Heisenberg chain of four spins with a mode that reaches two spins

With Pauli matrices X, Y, Z, and no cut-off on the quanta, whose energy is the unit,
H = h + a†a + gV(a + a†), g = 0.6,
h = 0.5(X₁ + X₂ + X₃ + X₄) + 0.25(X₁X₂ + Y₁Y₂ + Z₁Z₂ + X₂X₃ + Y₂Y₃ + Z₂Z₃ + X₃X₄ + Y₃Y₄ + Z₃Z₄),
V = Z₂ + Z₄.
Enclose the lowest energy E.

Bounds are rounded outwards (lower ones down, upper ones up). Gaps come from the printed numbers.

h has the lowest level −1.95711. With |A|² = A†A, dropping |a + gV|² leaves h − 0.36V² ≥ −3.096, where
V² = 2 + 2Z₂Z₄.
The bound ignores the commutators
C = [h, V] = −i(Y₂ + Y₄) − 0.5i(X₁Y₂ − Y₁X₂ − X₂Y₃ + Y₂X₃ + X₃Y₄ − Y₃X₄),
D = [V, C] = −2(X₂ + X₄) − X₁X₂ − Y₁Y₂ − X₂X₃ − Y₂Y₃ − X₃X₄ − Y₃Y₄,
C†C = 3.5 + X₁ + 2X₃ − 0.5(Z₁Z₂ − X₁X₃ − Y₁Y₃ + Z₂Z₃ − X₂X₄ + Z₃Z₄) + 2.5Y₂Y₄ + X₁Y₂Y₄ − Y₁X₂Y₄ − X₂Y₃Y₄ − Y₂Y₃X₄ + 2Y₂X₃Y₄ + 0.5(X₁Y₂X₃Y₄ − X₁Y₂Y₃X₄ − Y₁X₂X₃Y₄ + Y₁X₂Y₃X₄).

Eigenstates have ⟨[H, Va]⟩ = ⟨(C − V)a − gV²⟩ = 0. Adding cg times this and its adjoint turns the square into |a + g(1 − c)V − gcC|², and leaves h − g²[(1 + c²)V² − c(1 − c)D + c²C†C]. Its lowest level, a lower bound on E for any c, is at least −3.050 at c = 0.05, −3.021 at 0.1, −3.009 at 0.15, −3.012 at 0.2 and −3.030 at 0.25 (near the best of eleven values tried, 10 ms in all). For c = 0.15 the operator is
h − 0.3681V² + 0.0459D − 0.0081C†C = −0.76455 + 0.4919X₁ + 0.4082(X₂ + X₄) + 0.4838X₃ + 0.2041(X₁X₂ + Y₁Y₂ + X₂X₃ + Y₂Y₃ + X₃X₄ + Y₃Y₄) + 0.25405(Z₁Z₂ + Z₂Z₃ + Z₃Z₄) − 0.00405(X₁X₃ + Y₁Y₃ + X₂X₄) − 0.02025Y₂Y₄ − 0.7362Z₂Z₄ − 0.0081(X₁Y₂Y₄ − Y₁X₂Y₄ − X₂Y₃Y₄ − Y₂Y₃X₄) − 0.0162Y₂X₃Y₄ − 0.00405(X₁Y₂X₃Y₄ − X₁Y₂Y₃X₄ − Y₁X₂X₃Y₄ + Y₁X₂Y₃X₄).

The adiabatic bound works with the coordinate q = (a + a†)/2 instead. The zero-point energy of an oscillator of frequency κ gives a†a ≥ (1 − κ²)q² − (1 − κ)/2, and what is left can be minimized at each q. The lowest level of h + 1.2qV is concave in q, so it lies above its chords, and its slope is at most 2.4 in size. At q = 0, ±0.2, …, ±1.4 it is at least −1.958, −2.165, −2.537, −2.956, −3.395, −3.845, −4.303, −4.766. With κ = 0.2 the worst piece is −1.555 − 2.29q + 0.96q² − 0.4, at q ≈ 1.193, so E ≥ −3.321. A finer and wider grid gives −3.321 at κ = 0.2, and a coherent state at q = 1.15 gives E ≤ −2.865.

Ritz gives −2.451 with 1 quantum, −2.695 with 2, −2.871 with 4 and −2.899532 with 8. From below, E ≥ x if every 16×16 pivot Fₙ = h + n − x − (n + 1)g²VFₙ₊₁⁻¹V is positive, where a completed square shows Fₙ ≥ n/2 for large n. With that and Ritz at 20 quanta, E is in [−2.8996057, −2.8996056] (60 ms). Relative to the shift from h's level (≈ 0.942) the gaps are 21% (square), 12% (commutator) and 45% (adiabatic).

uncertified means | h | V² | D | C†C
lowest level at c = 0 | −1.84 | 3.48 | 3.03 | 1.59
at c = 0.15 | −1.78 | 3.62 | 2.54 | 1.43
Ritz state, with ⟨a†a⟩ ≈ 1.2 | −1.60 | 3.74 | 1.68 | 2.74

As g varies, with the lower bounds on the left:
g | square | commutator (c) | adiabatic (κ) | E | coherent state
0.15 | −2.019 | −2.009 (0.2) | −2.060 (0.82) | [−1.996, −1.995] | −1.957
0.3 | −2.214 | −2.177 (0.2) | −2.322 (0.55) | [−2.125, −2.124] | −2.004
0.45 | −2.565 | −2.496 (0.2) | −2.731 (0.3) | [−2.402, −2.401] | −2.315
0.6 | −3.096 | −3.009 (0.15) | −3.321 (0.2) | [−2.900, −2.899] | −2.865
0.9 | −4.745 | −4.664 (0.1) | −5.070 (0.1) | [−4.594, −4.593] | −4.587
1.2 | −7.178 | −7.122 (0.05) | −7.565 (0.05) | [−7.077, −7.076] | −7.074